⁴⁸Cr in the s1/2–d3/2–f7/2 shell model with a Gaussian force

⁴⁸Cr is modelled as ten protons and ten neutrons outside an inert ²⁸Si core, in the finite basis of the orbits 1s1/2, 0d3/2 and 0f7/2 at ε = 0, 1.3 and 3.6 MeV. They interact only through the force v exp(−r₁₂²/b²), for oscillator orbitals of length b, with v = −30, −30, 6 and 6 MeV in triplet-even, singlet-even, triplet-odd and singlet-odd states. Bound the ground-state energy E, the lowest of 85,323 levels.

Bounds are rounded outwards (lower ones down, upper ones up). Gaps come from the printed numbers.

Some diagonal elements of the interaction V, in MeV:
d3/2–d3/2, J = 0…3: −1.40, −1.21, −0.35, −1.93
d3/2–f7/2, J = 2…5: −2.39, −1.29, −0.73, −1.81 (T = 0) and 0.34, −0.12, 0.11, −1.45 (T = 1)
f7/2–f7/2, J = 0…7: −1.79, −0.94, −0.65, −0.77, −0.28, −0.79, −0.14, −1.94
Between J = 0 pairs in s1/2, d3/2, f7/2, V ≈ [−2.44, −0.66, −0.78; −0.66, −1.40, −1.71; −0.78, −1.71, −1.79].

Average over all determinants of protons (s1/2)² (d3/2)⁴ (f7/2)⁴, neutrons (s1/2)² (d3/2)⁴ (f7/2)⁴. Pair counts times means of the unrounded V, isospin 0 then 1, are 3·(−2.4413) + 3·(−2.4413) for s1/2–s1/2, 8·(−1.6679) + 24·(−0.3706) for s1/2–d3/2, 8·(−1.3115) + 24·(−0.2994) for s1/2–f7/2, 10·(−1.7175) + 18·(−0.5284) for d3/2–d3/2, 16·(−1.4869) + 48·(−0.4405) for d3/2–f7/2 and 9·(−1.2783) + 19·(−0.3351) for f7/2–f7/2. With Σε = 39.2, this centroid gives E ≤ −104.85.

H is the sum over 190 pairs of V + (ε₁ + ε₂)/19, whose lowest eigenvalues, with their (J, T), are at least −3.811 (0⁺, 1), −3.170 (1⁺, 0), −2.414 (1⁺, 0), −2.134 (2⁻, 0), −1.929 (3⁺, 0), −1.891 (4⁻, 0), −1.684 (0⁺, 1), −1.562 (7⁺, 0) and −1.557 (5⁻, 0). So E ≥ 190·(−3.811) ≥ −724.09. By Yang's bound one pair state holds at most 20·10/(2·28) = 25/7 pairs, so filling the multiplets gives E ≥ (75/7)·(−3.811) + (75/7)·(−3.170) + (75/7)·(−2.414) + (125/7)·(−2.134) + 25·(−1.929) + (225/7)·(−1.891) + (75/7)·(−1.684) + (375/7)·(−1.562) + (130/7)·(−1.557) ≥ −378.42.

Minimizing ⟨H⟩ over two-body density matrices that obey necessary conditions gives a lower bound. Coupled to good angular momentum, the matrix has 47 entries. D, Q and G require ⟨O†O⟩ ≥ 0 for O = aa, a†a† and a†a, and T1 and T2 require ⟨O†O + OO†⟩ ≥ 0 for a†a†a† and a†a†a, in blocks labelled by the rank, parity and isospin of O. Where a row's optimum clearly violates a block not yet imposed, one is named.
conditions | blocks, largest size | E ≥ | gap | violated eigenvalue | time
D | 18, 4 | −724.00 | 7993% | G(1⁺, 0): −32 | 20 ms
DQ | 36, 4 | −173.59 | 799% | G(1⁺, 0): −2.0 | 30 ms
DG | 42, 5 | −117.29 | 63% | Q(1⁺, 0): −0.12 | 30 ms
DQG | 60, 5 | −115.89 | 44% | T2(3/2⁻, 1/2): −0.22 | 40 ms
+T1 | 93, 13 | −115.39 | 38% | T2(3/2⁻, 1/2): −0.11 | 90 ms
+T2 | 132, 38 | −113.31 | 11% | – | 0.4 s
From above, Hartree–Fock (0.2 s) gives −109.02 and diagonalization in the better parity sector (42,715 states, 11 s) gives −112.50. So −113.31 ≤ E ≤ −112.50 MeV, with the lower bound from the +T2 row, whose own certificate isn't printed. Gaps to that upper bound are shares of 7.65 MeV, the trial state's gain below the centroid.

In the trial state, the DQG certificate's squares make up its gap of 3.39 MeV (G 61%, Q 39%). Of its 24 G blocks, these matter most. Listed, from unrounded values, are the lowest eigenvalue at the DQ optimum, the MeV lost if the block is dropped, its squares' value in the trial state, and the main transitions in its leading square.
block | eigenvalue | loss | value | transitions
(0⁺, 1) | 0.67 | 13 | 0.01 | 43% f7/2→f7/2, 29% s1/2→s1/2, 28% d3/2→d3/2
(1⁺, 1) | −0.45 | 2.1 | 0.81 | 36% f7/2→f7/2, 24% d3/2→d3/2, 22% d3/2→s1/2
(3⁺, 0) | −2.01 | 1.9 | 0.12 | 99% f7/2→f7/2
(5⁺, 0) | −2.01 | 1.2 | 0.16 | 100% f7/2→f7/2
(1⁺, 0) | −2.01 | 1.2 | 0.05 | 63% s1/2→s1/2, 31% f7/2→f7/2, 5% d3/2→s1/2
(3⁻, 0) | −1.65 | 0.71 | 0.17 | 72% f7/2→s1/2, 19% f7/2→d3/2, 5% s1/2→f7/2
(2⁻, 1) | −0.37 | 0.63 | 0.47 | 93% f7/2→d3/2, 7% d3/2→f7/2
(5⁻, 0) | −1.65 | 0.43 | 0.12 | 85% f7/2→d3/2, 15% d3/2→f7/2

The orbits' occupations (uncertified), and the number of pairs in the fullest J = 0 isotriplet, with I the total spin:
optimum | s1/2 | d3/2 | f7/2 | pairs | ⟨I²⟩
DQ | 3.19 | 6.18 | 10.63 | 29.22 | −551.9
DQG | 3.92 | 7.51 | 8.57 | 4.14 | 1.7
+T1 | 3.90 | 7.40 | 8.71 | 4.21 | 2.3
+T2 | 3.95 | 7.59 | 8.46 | 3.62 | 1.8
Hartree–Fock | 4.00 | 8.00 | 8.00 | 3.00 | 24.0
diagonalization | 3.97 | 7.71 | 8.32 | 3.65 | 0.0

With ⟨H⟩ ≤ −112.5 added, the last rung proves that the lowest state has, on average, 3.69 to 4.00 nucleons in s1/2, 6.98 to 7.95 in d3/2 and 8.07 to 9.10 in f7/2.